Interstitial ordering on the honeycomb lattice, with a hard core, V₄ and V₆

The infinite honeycomb lattice consists of the integer points (x, y) with x − y not divisible by 3, with metric R² = x² + xy + y². Each site has an occupation n = 0 or 1, and H = Σ V nᵢnⱼ, counting each pair once, with couplings labelled by symmetry class. No two particles may form a pair of class 1, 2 or 3. The particles model guest atoms in one gallery of prismatic sites, ignoring any lower symmetry of the host.

class | R² | example | pairs per site
1 | 1 | (1,0) to (0,1) | 3/2
2 | 3 | (2,0) to (0,1) | 3
3 | 4 | (−1,0) to (1,0) | 3/2
4 | 7 | (−2,0) to (0,1) | 3
6 | 12 | (−2,0) to (0,2) | 3

Bound the least energy per site E₀ at each filling θ from 0 to close packing, for (V₄, V₆) = (20, −7), (−10, 1) and (−1, 1).

With spatial averages θ = ⟨n⟩ and P = ⟨nᵢnⱼ⟩, the energy per site is E = 3V₄P₄ + 3V₆P₆. An inequality that holds in every state of a small cluster can be averaged over all the cluster's symmetry images. That makes it a linear constraint on these moments in any configuration, periodic or not. Below, a, b, c, … are the values on a cluster's sites, in order, and brackets give the classes of their pairs. Coexisting domains of two structures attain the chord between their points (θ, E). Kanamori's method proves a chord to be E₀ by writing E minus the chord as a sum of nonnegative terms.

For (20, −7), E = 60P₄ − 21P₆. A search of periodic cells suggests these structures, with moments (θ, P₄, P₆):
I: the empty lattice; (0, 0, 0); E = 0
II: particles only at (0,1), with periods (2,2), (−2,4) (8-site 2×2 cell); (1/8, 0, 1/8); E = −21/8
III: particles only at (1,0), with periods (3,0), (0,3) (6-site √3×√3 cell); (1/6, 0, 0); E = 0

On the pair a (−2,0), b (0,2) [in class 6], L₁ = ⟨b(1−a)⟩ = θ − P₆ ≥ 0.
Chord I–II is exact, as E + 21θ = 21L₁ + 60P₄ ≥ 0.
On the 9-site cluster a (0,−1), b (1,−1), c (−1,0), d (1,0), e (2,0), f (−1,1), g (0,1), k (−2,2), l (0,2), add these lines, whose means follow the arrows:
  e + k − 2(a + b + c + d + f + g + l) → −12θ
  2(bl + cl) + ae + ak − (dk + ef) → 4P₄
  −4ek → −4P₆
  2al − (bk + ce) → 0, in a further class 5, with R² = 9
Over 21 allowed states the least sum is −2, so L₂ = 1 − 6θ + 2P₄ − 2P₆ ≥ 0.
Chord II–III is exact, as E − (63θ − 21/2) = (21/2)L₂ + 39P₄ ≥ 0.
On the regular hexagon a (1,0), b (2,0), c (0,1), d (2,1), e (0,2), f (1,2) [all pairs excluded], only one particle fits, so L₃ = 1 − 6θ ≥ 0.
Also 1/6 − θ = (1/6)L₃, so III is close-packed.

So at chemical potential μ the ground state has θ = 1/8 for −21 < μ < 63. A linear program at fixed θ also bounds E₀, starting from the range that the one-site moment leaves each term alone (Fréchet's inequalities). The table gives its bound at the θ of II and III as larger clusters are admitted, and the worst gap there, relative to |E| = 21/8 of II.

θ | 1/8 | 1/6 | gap
each term alone (Fréchet) | −21/8 | −7/2 | 133%
plus L on ≤ 6 sites | −21/8 | −7/2 | 133%
plus L on ≤ 9 sites | −21/8 | 0 | 0

For (−10, 1), E = −30P₄ + 3P₆. The candidates are:
I: θ = 0, E = 0
IV: particles only where x − 2y ≡ 0 mod 7 (14-site √7×√7 cell); (1/7, 1/14, 0); E = −15/7
V: particles only where 4x − y ≡ 1, 8 mod 18 (12-site cell); (1/6, 1/12, 1/18); E = −7/3

On (1,0), (3,1), (0,2) [ac excluded; ab, bc in class 4], the integer N = a−b+c has ⟨N⟩ = θ and ⟨N²⟩ = 3θ − 4P₄, so N(N−1) ≥ 0 gives L₄ = θ − 2P₄ ≥ 0.
Chord I–IV is exact, as E + 15θ = 15L₄ + 3P₆ ≥ 0.
On a (3,−2), b (1,−1), c (−1,0), d (1,0), e (2,0), f (0,1), g (2,1), k (0,2), l (1,2), add:
  2b − (a + c + d + e + f + l) → −4θ
  −3(bg + bk) → −6P₄
  ac + al + cl → 3P₆
  af + ce − 2bl → 0, in class 5
Over 25 allowed states the least sum is −1, so L₅ = 1 − 4θ − 6P₄ + 3P₆ ≥ 0.
Chord IV–V is exact, as E − (−8θ − 1) = 12L₄ + L₅ ≥ 0.
So θ = 1/7 for −15 < μ < −8. At θ = 1/6 the linear program's bound, with Fréchet's inequalities always kept, drops from −7/3 to −3 without L₄ and −5/2 without L₅. No other single L matters there.

For (−1, 1), E = −3P₄ + 3P₆. The candidates are:
I: θ = 0, E = 0
IV: θ = 1/7, E = −3/14
VI: particles only at (0,1), (1,3), with periods (3,−3), (3,3) (12-site cell); (1/6, 1/18, 0); E = −1/6

Chord I–IV is exact, as E + (3/2)θ = (3/2)L₄ + 3P₆ ≥ 0.
Chord IV–VI is exact, as E − (2θ − 1/2) = (1/2)L₅ + (3/2)P₆ ≥ 0.
So θ = 1/7 for −3/2 < μ < 2.

The searches whose results were kept took 0.1 s, with candidate clusters and inequalities already listed.